Sharing out the kinetic energy in Li₂H₅¹⁰⁺ as a piece of the face-centred cubic lattice

Nuclei 1–7, of charges 1, 3, 1, 1, 3, 1, 1, are fixed at (0,0,0), (0,0,2), (0,1,1), (1,1,2), (2,0,2), (2,1,1) and (2,2,2), in units of 0.5/√2. An electron in ℝ³, at distances r₁, …, r₇ from them, has H = −½Δ − 1/r₁ − 3/r₂ − 1/r₃ − 1/r₄ − 3/r₅ − 1/r₆ − 1/r₇ in atomic units. How well do fragments of fewer than 7 nuclei bound its ground energy E from below?

Bounds are rounded outwards (lower ones down, upper ones up). Gaps, and the percentages of them closed, come from the printed bounds.

The point group is C₁, and no two sites are equivalent. The distances are
site | to 1 | to 2 | to 3 | to 4 | to 5 | to 6 | to 7
1 | 0 | 0.707 | 0.5 | 0.866 | 1 | 0.866 | 1.22
2 | 0.707 | 0 | 0.5 | 0.5 | 0.707 | 0.866 | 1
3 | 0.5 | 0.5 | 0 | 0.5 | 0.866 | 0.707 | 0.866
4 | 0.866 | 0.5 | 0.5 | 0 | 0.5 | 0.5 | 0.5
5 | 1 | 0.707 | 0.866 | 0.5 | 0 | 0.5 | 0.707
6 | 0.866 | 0.866 | 0.707 | 0.5 | 0.5 | 0 | 0.5
7 | 1.22 | 1 | 0.866 | 0.5 | 0.707 | 0.5 | 0

If H is an average of Hamiltonians with charges on fewer sites, E is at least the average of their ground energies, since H's ground state is a trial state for each of these fragments. Single atoms do best with charge 11 each and the weights 1/11, 3/11, 1/11, 1/11, 3/11, 1/11 and 1/11, which gives E ≥ −60.5. For more sites, a search with linear programs picks weights, and charges in steps of 0.5. Beyond pairs it skips some sets of sites, favouring the most spread out. Pairs are certified in spheroidal coordinates, larger fragments by Birman–Schwinger.

With nearest-neighbour pairs:
−½Δ − 8/r₁ − 3/r₃ (sites 0.5 apart) ≥ −38.10, weight 1/8
−½Δ − 8/r₂ − 3/r₃ (sites 0.5 apart) ≥ −38.10, weight 5/24
−½Δ − 8/r₂ − 3/r₄ (sites 0.5 apart) ≥ −38.10, weight 1/6
−½Δ − 3/r₄ − 8/r₅ (sites 0.5 apart) ≥ −38.10, weight 1/6
−½Δ − 8/r₅ − 3/r₆ (sites 0.5 apart) ≥ −38.10, weight 5/24
−½Δ − 3/r₆ − 8/r₇ (sites 0.5 apart) ≥ −38.10, weight 1/8
The charges add up: (1/8)(8) = 1 on {1}; (5/24)(8) + (1/6)(8) = 3 on {2}; (1/8)(3) + (5/24)(3) = 1 on {3}; (1/6)(3) + (1/6)(3) = 1 on {4}; (1/6)(8) + (5/24)(8) = 3 on {5}; (5/24)(3) + (1/8)(3) = 1 on {6}; (1/8)(8) = 1 on {7}. So E ≥ −(1/8)(38.10) − (5/24)(38.10) − (1/6)(38.10) − (1/6)(38.10) − (5/24)(38.10) − (1/8)(38.10) ≥ −38.10.

With all pairs:
−½Δ − 5.5/r₁ − 5.5/r₄ (sites 0.866 apart) ≥ −22.35, weight 1/11
−½Δ − 5.5/r₁ − 5.5/r₅ (sites 1 apart) ≥ −21.15, weight 1/11
−½Δ − 5.5/r₂ − 5.5/r₅ (sites 0.707 apart) ≥ −24.39, weight 2/11
−½Δ − 5.5/r₂ − 5.5/r₆ (sites 0.866 apart) ≥ −22.35, weight 2/11
−½Δ − 5.5/r₂ − 5.5/r₇ (sites 1 apart) ≥ −21.15, weight 2/11
−½Δ − 5.5/r₃ − 5.5/r₅ (sites 0.866 apart) ≥ −22.35, weight 2/11
−½Δ − 5.5/r₄ − 5.5/r₅ (sites 0.5 apart) ≥ −28.73, weight 1/11
The charges add up: (1/11)(5.5) + (1/11)(5.5) = 1 on {1}; (2/11)(5.5) + (2/11)(5.5) + (2/11)(5.5) = 3 on {2}; (2/11)(5.5) = 1 on {3}; (1/11)(5.5) + (1/11)(5.5) = 1 on {4}; (1/11)(5.5) + (2/11)(5.5) + (2/11)(5.5) + (1/11)(5.5) = 3 on {5}; (2/11)(5.5) = 1 on {6}; (2/11)(5.5) = 1 on {7}. So E ≥ −(1/11)(22.35) − (1/11)(21.15) − (2/11)(24.39) − (2/11)(22.35) − (2/11)(21.15) − (2/11)(22.35) − (1/11)(28.73) ≥ −22.98.

With triples:
−½Δ − 3.5/r₁ − 4.5/r₂ − 4/r₅ (sites 0.707, 1, 0.707 apart) ≥ −21.59, weight 416/5445
−½Δ − 0.5/r₁ − 5/r₂ − 4.5/r₆ (sites 0.707, 0.866, 0.866 apart) ≥ −18.86, weight 2/9
−½Δ − 5.5/r₁ − 5.5/r₄ (sites 0.866 apart) ≥ −22.35, weight 53/6655
−½Δ − 4.5/r₁ − 4.5/r₄ − 3.5/r₅ (sites 0.866, 1, 0.5 apart) ≥ −23.29, weight 233/1815
−½Δ − 5.5/r₂ − 5.5/r₅ (sites 0.707 apart) ≥ −24.39, weight 14648/59895
−½Δ − 5.5/r₂ − 5.5/r₇ (sites 1 apart) ≥ −21.15, weight 2/55
−½Δ − 5/r₃ − 4.5/r₅ − 4/r₇ (sites 0.866, 0.866, 0.707 apart) ≥ −23.79, weight 1/5
−½Δ − 4.5/r₄ ≥ −10.125, weight 458/5445
The charges add up: (416/5445)(3.5) + (2/9)(0.5) + (53/6655)(5.5) + (233/1815)(4.5) = 1 on {1}; (416/5445)(4.5) + (2/9)(5) + (14648/59895)(5.5) + (2/55)(5.5) = 3 on {2}; (1/5)(5) = 1 on {3}; (53/6655)(5.5) + (233/1815)(4.5) + (458/5445)(4.5) = 1 on {4}; (416/5445)(4) + (233/1815)(3.5) + (14648/59895)(5.5) + (1/5)(4.5) = 3 on {5}; (2/9)(4.5) = 1 on {6}; (2/55)(5.5) + (1/5)(4) = 1 on {7}. So E ≥ −(416/5445)(21.59) − (2/9)(18.86) − (53/6655)(22.35) − (233/1815)(23.29) − (14648/59895)(24.39) − (2/55)(21.15) − (1/5)(23.79) − (458/5445)(10.125) ≥ −21.36.

With quadruples:
−½Δ − 0.5/r₁ − 3/r₂ − 3/r₄ − 2/r₆ (sites 0.707, 0.866, 0.866, 0.5, 0.866, 0.5 apart) ≥ −15.23, weight 31/249
−½Δ − 1/r₁ − 3/r₂ − 3/r₄ − 2/r₆ ≥ −15.89, weight 1/249
−½Δ − 1/r₁ − 3/r₂ − 3/r₄ − 2.5/r₆ ≥ −16.85, weight 3/83
−½Δ − 1.5/r₁ − 4/r₂ − 3.5/r₅ − 2.5/r₆ (sites 0.707, 1, 0.866, 0.707, 0.866, 0.5 apart) ≥ −19.83, weight 65/249
−½Δ − 4.5/r₁ − 4.5/r₄ − 3.5/r₅ (sites 0.866, 1, 0.5 apart) ≥ −23.29, weight 28/249
−½Δ − 3/r₂ − 2/r₃ − 3.5/r₅ − 2/r₇ (sites 0.5, 0.707, 1, 0.866, 0.866, 0.707 apart) ≥ −16.95, weight 77/249
−½Δ − 3.5/r₂ − 2.5/r₃ − 4/r₅ − 2.5/r₇ ≥ −21.18, weight 38/249
The charges add up: (31/249)(0.5) + (1/249)(1) + (3/83)(1) + (65/249)(1.5) + (28/249)(4.5) = 1 on {1}; (31/249)(3) + (1/249)(3) + (3/83)(3) + (65/249)(4) + (77/249)(3) + (38/249)(3.5) = 3 on {2}; (77/249)(2) + (38/249)(2.5) = 1 on {3}; (31/249)(3) + (1/249)(3) + (3/83)(3) + (28/249)(4.5) = 1 on {4}; (65/249)(3.5) + (28/249)(3.5) + (77/249)(3.5) + (38/249)(4) = 3 on {5}; (31/249)(2) + (1/249)(2) + (3/83)(2.5) + (65/249)(2.5) = 1 on {6}; (77/249)(2) + (38/249)(2.5) = 1 on {7}. So E ≥ −(31/249)(15.23) − (1/249)(15.89) − (3/83)(16.85) − (65/249)(19.83) − (28/249)(23.29) − (77/249)(16.95) − (38/249)(21.18) ≥ −18.84.

All 7 nuclei together, with 7 Sturmian shells each, give −17.961 ≤ E ≤ −17.872 in 1.7 s. Gaps are measured from −17.872.
fragments | site sets tried | lower | gap/(−E) | previous gap closed | added time
atoms | 7 | −60.5 | 239% | – | –
nearest-neighbour pairs | 9 | −38.10 | 113% | 53% | 0.6 s
all pairs | 21 | −22.98 | 29% | 75% | 0.6 s
triples | 12 | −21.36 | 20% | 32% | 42 s
quadruples | 10 | −18.84 | 5.4% | 72% | 66 s

By weight, the chosen pairs are 0.840 apart, against 0.708 over all 21 pairs. Searching again without one pair takes −22.98 to −24.58 for {2,5}, −23.57 for {3,5}, −23.46 for {2,6}, −23.28 for {2,7}, −23.25 for {1,4}, −22.99 for {1,5} and −22.99 for {4,5}. The pair bound lets each fragment choose its own state, with these uncertified moments:
state | ⟨−½Δ⟩ | ⟨1/r⟩ at 1 | ⟨1/r⟩ at 2 | ⟨1/r⟩ at 3 | ⟨1/r⟩ at 4 | ⟨1/r⟩ at 5 | ⟨1/r⟩ at 6 | ⟨1/r⟩ at 7
{1,4}, charges 5.5, 5.5 | 13.3 | 3.24 | – | – | 3.24 | – | – | –
{1,5}, charges 5.5, 5.5 | 13.6 | 3.16 | – | – | – | 3.16 | – | –
{2,5}, charges 5.5, 5.5 | 13.3 | – | 3.43 | – | – | 3.43 | – | –
{2,6}, charges 5.5, 5.5 | 13.3 | – | 3.24 | – | – | – | 3.24 | –
{2,7}, charges 5.5, 5.5 | 13.6 | – | 3.16 | – | – | – | – | 3.16
{3,5}, charges 5.5, 5.5 | 13.3 | – | – | 3.24 | – | 3.24 | – | –
{4,5}, charges 5.5, 5.5 | 15.0 | – | – | – | 3.97 | 3.97 | – | –
all 7 | 5.8 | 1.32 | 2.45 | 1.83 | 2.52 | 2.47 | 1.85 | 1.43
On average they pay 13.5 of kinetic energy for 36.5 of attraction, where the real state pays 5.8 for 23.7.